A sum of squares for a Kitaev–Γ model on a tetrahedron

Each site has a spin ½ with Pauli matrices X, Y, Z, and a string is a product of these. Enclose the lowest eigenvalue E₀ of
  H = −X₁X₂ − Z₁Z₃ − Y₁Y₄ − Y₂Y₃ − Z₂Z₄ − X₃X₄ − Y₁Z₂ − Z₁Y₂ − X₁Y₃ − Y₁X₃ − X₁Z₄ − Z₁X₄ − X₂Z₃ − Z₂X₃ − X₂Y₄ − Y₂X₄ − Y₃Z₄ − Z₃Y₄

Bounds are rounded outwards (lower ones down, upper ones up). Unless stated otherwise, percentages come from the rounded numbers as printed.

Giving each term its own lowest eigenvalue, E₀ ≥ −18. The aim is to write the energy as a constant plus squares A†A, whose means cannot be negative. H is unchanged by the site permutations (1 2)(3 4) and (1 3)(2 4). Average the ground state over the group that these generate, and write ≃ between operators that then have equal means. Then H ≃ −2X₁X₂ − 2Z₁Z₃ − 2Y₁Y₄ − 4Y₁Z₂ − 4Y₁X₃ − 4Z₁X₄. In A†A, two strings with real coefficients leave a cross term only if they commute, and a relative factor i reverses that. Take
  A₁ = 6Z₃ − 5Y₄ − 2X₄ + 3iX₁X₃ + iY₂X₃ − 4iZ₂Y₃ + 2iZ₂X₄ − iY₂Z₄ − iX₁Y₄
    A₁†A₁ = 97 − 60Z₃Y₄ − 24Z₃X₄ − 36X₁Y₃ − 12Y₂Y₃ − 48Z₂X₃ − 20Z₂Z₄ − 10Y₂X₄ + 4Y₂Y₄ − 4X₁Z₄ + 6X₁Y₂ + 12X₁Z₂X₃X₄ − 6X₁Y₂X₃Z₄ − 6X₃Y₄ + 8X₂Z₃ − 2X₃Z₄ − 2X₁Y₂X₃Y₄ − 16Y₃X₄ + 8X₁Z₂Y₃Y₄ + 4X₂Y₄ ≃ 97 − 60Y₁Z₂ − 26Z₁X₂ − 42Y₁X₃ − 12Y₁Y₄ − 44Z₁X₄ − 20Z₁Z₃ + 4Y₁Y₃ − 16Y₁X₂ + 12Z₁X₂X₃X₄ − 6Y₁X₂Z₃X₄ − 2Y₁X₂Y₃X₄ + 8Y₁Y₂Z₃X₄
  A₂ = 12Y₁ − 4Y₄ − Z₄ − 6X₃ + 6iZ₁X₂ − 3iZ₁Z₂ − 3iX₁X₃ + iY₁Z₃ − iX₂Y₃ − 4iY₁X₄ + 6iZ₂X₄ + 6iZ₁Z₄ − 3iY₂Z₄ − 2iZ₁Y₄ − 2iY₃Y₄
    A₂†A₂ = 358 − 104Y₁Y₄ + 8Y₁Z₄ − 144Y₁X₃ − 144X₁X₂ + 72X₁Z₂ − 72Z₁X₃ − 160X₁Z₄ + 48X₃Y₄ − 84Z₂Z₄ + 16Z₁X₄ − 24Y₂X₄ + 12X₃Z₄ + 24Z₂Y₄ + 4Y₃X₄ − 12Y₁Y₃ − 12X₂Z₃ − 24Z₃Y₄ − 10Z₁Y₃ + 72X₂Z₄ + 16X₂Y₄ − 20Z₁X₂Y₃Y₄ + 12Z₁Z₂Y₃Y₄ − 36X₁Z₂X₃X₄ + 18X₁Y₂X₃Z₄ − 8Z₃X₄ + 12Y₁Z₂Z₃X₄ − 6Y₁Y₂Z₃Z₄ + 8Y₁X₂Y₃X₄ − 12Z₁X₂Y₃Z₄ − 48Y₁Z₂ − 36Z₁Y₂ ≃ 358 − 104Y₁Y₄ + 8Y₁Z₄ − 152Y₁X₃ − 144X₁X₂ + 76Z₁X₂ − 156Z₁X₄ + 52Y₁X₂ − 84Z₁Z₃ + 14Y₁Z₃ − 12Y₁Y₃ − 108Y₁Z₂ − 20Y₁Y₂Z₃X₄ + 6Y₁Y₂Z₃Z₄ − 36Z₁X₂X₃X₄ + 18Y₁X₂Z₃X₄ + 8Y₁X₂Y₃X₄
Let W = 3A₁†A₁ + A₂†A₂, and compare it with the energy term by term:
operator | coefficient in W | in 72H
X₁X₂ | −144 | −144
Z₁Z₃ | 3·(−20) − 84 = −144 | −144
Y₁Y₄ | 3·(−12) − 104 = −140 | −144
Y₁Z₂ | 3·(−60) − 108 = −288 | −288
Y₁X₃ | 3·(−42) − 152 = −278 | −288
Z₁X₄ | 3·(−44) − 156 = −288 | −288
Z₁X₂ | 3·(−26) + 76 = −2 | 0
Y₁Y₃ | 3·4 − 12 = 0 | 0
Y₁X₂ | 3·(−16) + 52 = 4 | 0
Z₁X₂X₃X₄ | 3·12 − 36 = 0 | 0
Y₁X₂Z₃X₄ | 3·(−6) + 18 = 0 | 0
Y₁X₂Y₃X₄ | 3·(−2) + 8 = 2 | 0
Y₁Y₂Z₃X₄ | 3·8 − 20 = 4 | 0
Y₁Z₄ | 8 | 0
Y₁Z₃ | 14 | 0
Y₁Y₂Z₃Z₄ | 6 | 0
1 | 3·97 + 358 = 649 | 0
So 72H ≃ W − 649 − 4Y₁Y₄ − 10Y₁X₃ + 2Z₁X₂ − 4Y₁X₂ − 2Y₁X₂Y₃X₄ − 4Y₁Y₂Z₃X₄ − 8Y₁Z₄ − 14Y₁Z₃ − 6Y₁Y₂Z₃Z₄. As ⟨W⟩ ≥ 0 and no string's mean exceeds 1 in size, E₀ ≥ (−649 − 4 − 10 − 2 − 4 − 2 − 4 − 8 − 14 − 6)/72 = −703/72 ≥ −9.7639.

For an upper bound, start from the state with Y₁Z₂ = Z₁Y₂ = X₃X₄ = Z₃Y₄ = 1. With c = cos θ and s = sin θ, U = exp(iθG/2) has U†PU = cP + i·sPG if P anticommutes with G. Apply U in turn for
  G = Y₁Y₂Y₄, c₁ = 15/17, s₁ = −8/17
  G = X₁Y₂X₃, c₂ = 15/17, s₂ = 8/17
  G = Y₁Y₂Z₄, c₃ = 15/17, s₃ = −8/17
  G = Y₂Z₃Z₄, c₄ = 15/17, s₄ = 8/17
Only products of the fixed strings have nonzero means in the starting state, so ⟨X₁X₂⟩ = c₂c₄ = 225/289, ⟨Z₁Z₃⟩ = −c₁s₂s₃ = 960/4913, ⟨Y₁Y₄⟩ = −c₂s₃s₄ = 960/4913, ⟨Y₂Y₃⟩ = −s₁s₂c₄ = 960/4913, ⟨Z₂Z₄⟩ = −s₁c₃s₄ = 960/4913, ⟨X₃X₄⟩ = c₁c₃ = 225/289, ⟨Y₁Z₂⟩ = c₁c₃c₄ = 3375/4913, ⟨Z₁Y₂⟩ = c₁c₂c₃ = 3375/4913, ⟨X₁Y₃⟩ = −s₃c₄ = 120/289, ⟨Y₁X₃⟩ = c₁s₂c₄ = 1800/4913, ⟨X₁Z₄⟩ = −c₁c₂s₃ = 1800/4913, ⟨Z₁X₄⟩ = c₁s₄ = 120/289, ⟨X₂Z₃⟩ = −s₁c₃c₄ = 1800/4913, ⟨Z₂X₃⟩ = s₂c₃ = 120/289, ⟨X₂Y₄⟩ = −s₁c₂ = 120/289, ⟨Y₂X₄⟩ = c₂c₃s₄ = 1800/4913, ⟨Y₃Z₄⟩ = c₁c₂c₄ = 3375/4913, ⟨Z₃Y₄⟩ = c₂c₃c₄ = 3375/4913. This gives ⟨H⟩ = −225/289 − 960/4913 − 960/4913 − 960/4913 − 960/4913 − 225/289 − 3375/4913 − 3375/4913 − 120/289 − 1800/4913 − 1800/4913 − 120/289 − 1800/4913 − 120/289 − 120/289 − 1800/4913 − 3375/4913 − 3375/4913 ≤ −8.2129.

Hence −9.7639 ≤ E₀ ≤ −8.2129, a gap of 19% of the trial energy's depth below the spectrum's mean (at 0). Numerically (uncertified) E₀ ≈ −8.3246, so the lower bound has 93% of the slack. Of the unrounded lower bound's slack in the ground state, in shares rounded to add up, the squares in turn hold 22%, 36%, and the leftover terms 42%, on average over the degenerate ground states.